Three-index conditions on a few orbitals: isothiazole (C₃H₃NS), (6e, 5o)

The model geometry is planar Cs, with these bond lengths in Å: C1–C2 1.41; C1–C3 1.36; C2–N 1.31; N–S 1.63; C3–S 1.71; C1–H1 1.07; C2–H2 1.08; C3–H3 1.07. Angles: C3–C1–C2 110°, N–C2–C1 116°, H1–C1–C2 125°, H2–C2–C1 125°, H3–C3–C1 129°. H is the Coulomb Hamiltonian of 6 electrons in the 5 natural orbitals of a ¹A′ CASSCF/def2-SVP solution, with 19 inner orbitals (18 a′, 1 a″) kept full. This finite model is defined by its integrals in double precision, and its lower bounds say nothing about the continuum.

Orbitals (Cs labels; main atomic weights):
1 (a″): π(N–S, C3–S); S 3p 82%, C3 2p 8%
2 (a″): π(C–C); C1 2p 42%, C2 2p 34%
3 (a″): π(C2–N, C1–C3); N 2p 44%, C3 2p 30%
4 (a″): π*(C–N, N–S, C–S, C–C); N 2p 32%, C3 2p 29%, C2 2p 19%
5 (a″): π*(C–C, C–N); C1 2p 41%, C2 2p 32%

The determinant Φ with occupations |22200⟩ lies at −567.0369 hartree. E is H's lowest singlet eigenvalue, in millihartree (mEh) from there, and −E will be called the correlation energy. On which orbitals must T1 and T2′ be imposed to mend the DQG lower bound?

Energy bounds are rounded outwards (lower ones down, upper ones up). The gaps and percentages that follow come from the printed numbers.

⟨H⟩ is linear in the one- and two-electron density matrices (the moments), so its minimum under conditions that every state obeys is a lower bound, here certified in interval arithmetic. The minimizing moments are called the optimum. With annihilators a, occupations n = a†a and their total N, ⟨B†B⟩ ≥ 0 for any linear combination B of monomials aa (D), a†a† (Q) or a†a (G). For aaa (T1) or a†aa (T2), the three-electron terms cancel in ⟨B†B + BB†⟩ ≥ 0. T2′ is ⟨B†B + CC†⟩ ≥ 0, where C is of type a†aa and B adds single annihilators to it. The moments are spin-invariant, and obey the sum rules ⟨X(N − 6)⟩ = ⟨XS_z⟩ = 0 for X = 1 or a†a.

Full CI (50 ¹A′ functions) gives a state Ψ with the leading weights |22200⟩ 0.923, |22020⟩ 0.029, |21111⟩ 0.026, |20202⟩ 0.0091, |20220⟩ 0.0033, |22002⟩ 0.0033 and occupations 1.994, 1.946, 1.904, 0.099, 0.057. Ψ proves E ≤ −55.4942 and is numerically exact, so a lower bound's gap to that is its own slack. DQG gives E ≥ −58.64 in 0.05 s, a gap of 3.1458 mEh, or 5.7% of the correlation energy.

Restricted to k orbitals, T1 and T2′ are matrices with one row for each operator, or k(2k² − k + 1) spin-adapted rows. The DQG optimum, with (uncertified) occupations 1.991, 1.941, 1.902, 0.103, 0.063, violates them by over 10⁻⁵ on 1 of the 10 pairs, 8 of the 10 triples and 5 of the 5 quadruples of orbitals. An eigenvalue is the least value of a condition's mean square over B with coefficients of norm 1. Each line below adds the conditions on one of the most violated sets to DQG, or on all sets of a size at once, as separate matrices.
orbitals | rows | lowest eigenvalue | E ≥ | DQG gap closed
{2,5} | 14 | −0.0063 | −58.14 | 16%
{2,4,5} | 48 | −0.0073 | −57.71 | 30%
{2,3,5} | 48 | −0.0070 | −57.81 | 26%
{1,2,5} | 48 | −0.0069 | −58.03 | 19%
{2,3,4,5} | 116 | −0.0091 | −56.669 | 63%
{1,2,4,5} | 116 | −0.0079 | −57.329 | 42%
{1,2,3,5} | 116 | −0.0078 | −57.281 | 43%
{1,3,4,5} | 116 | −0.0060 | −57.54 | 35%
all pairs | 140 | – | −58.14 | 16%
all triples | 480 | – | −57.52 | 36%
all quadruples | 580 | – | −56.305 | 74%

Now grow the best of those quadruples, 2 [π(C–C)], 3 [π(C2–N, C1–C3)], 4 [π*(C–N, N–S, C–S, C–C)] and 5 [π*(C–C, C–N)], by adding each time the orbital that exposes the lowest eigenvalue. The DQG optimum violates T1 on the set. Take B₁ = a₅↓a₃↑a₂↑ and B₂ = a₅↑a₃↑a₂↓ (braces are anticommutators).
rounded mean of | Ψ | DQG
{B₁†, B₁} = n₂↑n₃↑n₅↓ + (1−n₂↑)(1−n₃↑)(1−n₅↓) = 1 − n₂↑ − n₃↑ − n₅↓ + n₂↑n₃↑ + n₂↑n₅↓ + n₃↑n₅↓ | 0.0042 | 0.0031
{B₂†, B₂} = n₂↓n₃↑n₅↑ + (1−n₂↓)(1−n₃↑)(1−n₅↑) | 0.0063 | 0.0030
{B₁†, B₂} = [n₃↑ + (1−n₃↑)]a†₂↑a†₅↓a₅↑a₂↓ = a†₂↑a†₅↓a₅↑a₂↓ | 0.0043 | 0.0055
In the last column the cross term's size exceeds the Cauchy–Schwarz limit √(0.0031×0.0030) = 0.0030. For B = B₁ − B₂, ⟨B†B + BB†⟩ = 0.0031 + 0.0030 − 2×0.0055 = −0.0049, against 0.0019 in Ψ.
The DQG optimum violates T2′ on the set. Take B₁ = a†₅↓a₅↑a₄↑ and B₂ = a†₂↓a₄↑a₂↑.
rounded mean of | Ψ | DQG
{B₁†, B₁} = n₄↑n₅↑(1−n₅↓) + (1−n₄↑)(1−n₅↑)n₅↓ = n₅↓ + n₄↑n₅↑ − n₄↑n₅↓ − n₅↑n₅↓ | 0.0047 | 0.0042
{B₂†, B₂} = n₂↑(1−n₂↓)n₄↑ + (1−n₂↑)n₂↓(1−n₄↑) | 0.0055 | 0.0017
{B₁†, B₂} = −[n₄↑ + (1−n₄↑)]a†₂↓a†₅↑a₅↓a₂↑ = −a†₂↓a†₅↑a₅↓a₂↑ | −0.0043 | −0.0055
In the last column the cross term's size exceeds the Cauchy–Schwarz limit √(0.0042×0.0017) = 0.0027. For B = B₁ + B₂, ⟨B†B + BB†⟩ = 0.0042 + 0.0017 − 2×0.0055 = −0.0051, against 0.0016 in Ψ. With 116 rows on {2,3,4,5} (0.2 s), E ≥ −56.669: 63% of the DQG gap is closed.

Orbital 1 [π(N–S, C3–S)] comes last. The previous optimum violates T1 on the enlarged set. Take B₁ = a₃↑a₁↓a₁↑, B₂ = a₃↑a₂↑a₁↓, B₃ = a₄↓a₄↑a₃↑ and B₄ = a₅↓a₄↑a₂↑, with {B₁†, B₄} = 0.
rounded mean of | Ψ | optimum
{B₁†, B₁} = n₁↑n₁↓n₃↑ + (1−n₁↑)(1−n₁↓)(1−n₃↑) = 1 − n₁↑ − n₁↓ − n₃↑ + n₁↑n₁↓ + n₁↑n₃↑ + n₁↓n₃↑ | 0.94899 | 0.94677
{B₂†, B₂} = n₁↓n₂↑n₃↑ + (1−n₁↓)(1−n₂↑)(1−n₃↑) | 0.92583 | 0.92602
{B₃†, B₃} = n₃↑n₄↑n₄↓ + (1−n₃↑)(1−n₄↑)(1−n₄↓) | 0.00858 | 0.00913
{B₄†, B₄} = n₂↑n₄↑n₅↓ + (1−n₂↑)(1−n₄↑)(1−n₅↓) | 0.00610 | 0.00546
{B₁†, B₂} = −[n₁↓n₃↑ − (1−n₁↓)(1−n₃↑)]a†₁↑a₂↑ = (1 − n₁↓ − n₃↑)a†₁↑a₂↑ | −0.00116 | −0.00104
{B₁†, B₃} = [n₃↑ + (1−n₃↑)]a†₁↑a†₁↓a₄↓a₄↑ = a†₁↑a†₁↓a₄↓a₄↑ | −0.03683 | −0.03947
{B₂†, B₃} = [n₃↑ + (1−n₃↑)]a†₁↓a†₂↑a₄↓a₄↑ = a†₁↓a†₂↑a₄↓a₄↑ | 0.00501 | 0.01298
{B₂†, B₄} = −[n₂↑ + (1−n₂↑)]a†₁↓a†₃↑a₅↓a₄↑ = −a†₁↓a†₃↑a₅↓a₄↑ | −0.02639 | −0.03270
{B₃†, B₄} = [n₄↑ + (1−n₄↑)]a†₃↑a†₄↓a₅↓a₂↑ = a†₃↑a†₄↓a₅↓a₂↑ | 0.00589 | 0.00573
For B = B₁ − B₂ + 16B₃ − 20B₄, the last column gives ⟨B†B + BB†⟩ = 0.94677 + 0.92602 + 256×0.00913 + 400×0.00546 + 2×0.00104 − 32×0.03947 − 32×0.01298 − 40×0.03270 − 640×0.00573 = −0.25745, against 0.34954 in Ψ.
The previous optimum violates T2′ on the enlarged set. Take B₁ = a†₄↓a₂↑a₁↑, B₂ = a†₃↓a₅↑a₂↑ and B₃ = a†₂↓a₄↑a₂↑.
rounded mean of | Ψ | optimum
{B₁†, B₁} = n₁↑n₂↑(1−n₄↓) + (1−n₁↑)(1−n₂↑)n₄↓ = n₄↓ + n₁↑n₂↑ − n₁↑n₄↓ − n₂↑n₄↓ | 0.93019 | 0.92951
{B₂†, B₂} = n₂↑(1−n₃↓)n₅↑ + (1−n₂↑)n₃↓(1−n₅↑) | 0.00768 | 0.00803
{B₃†, B₃} = n₂↑(1−n₂↓)n₄↑ + (1−n₂↑)n₂↓(1−n₄↑) | 0.00552 | 0.00485
{B₁†, B₂} = −[n₂↑ + (1−n₂↑)]a†₁↑a†₃↓a₅↑a₄↓ = −a†₁↑a†₃↓a₅↑a₄↓ | −0.02639 | −0.03270
{B₁†, B₃} = [n₂↑ + (1−n₂↑)]a†₁↑a†₂↓a₄↓a₄↑ = a†₁↑a†₂↓a₄↓a₄↑ | −0.00501 | −0.01298
{B₂†, B₃} = −[n₂↑ + (1−n₂↑)]a†₂↓a†₅↑a₄↑a₃↓ = −a†₂↓a†₅↑a₄↑a₃↓ | −0.00589 | −0.00573
For B = B₁ + 14B₂ + 17B₃, the last column gives ⟨B†B + BB†⟩ = 0.92951 + 196×0.00803 + 289×0.00485 − 28×0.03270 − 34×0.01298 − 476×0.00573 = −0.17936, against 0.31785 in Ψ. With 230 rows on {1,2,3,4,5} (0.3 s), E ≥ −55.5019: 99.8% of the DQG gap is closed, and 0.0077 mEh (0.014% of the correlation energy) is left.

Leaving one orbital out loses part of the full gain, from DQG to T1 and T2′ on all orbitals:
orbital | occupation in Ψ | E ≥ | share of the full gain lost
1 [π(N–S, C3–S)] | 1.994 | −56.669 | 37%
2 [π(C–C)] | 1.946 | −57.54 | 65%
3 [π(C2–N, C1–C3)] | 1.904 | −57.329 | 58%
4 [π*(C–N, N–S, C–S, C–C)] | 0.099 | −57.281 | 57%
5 [π*(C–C, C–N)] | 0.057 | −57.265 | 56%

So 4 of the 5 orbitals, with 50% of the rows, bring 63% of what all 5 gain.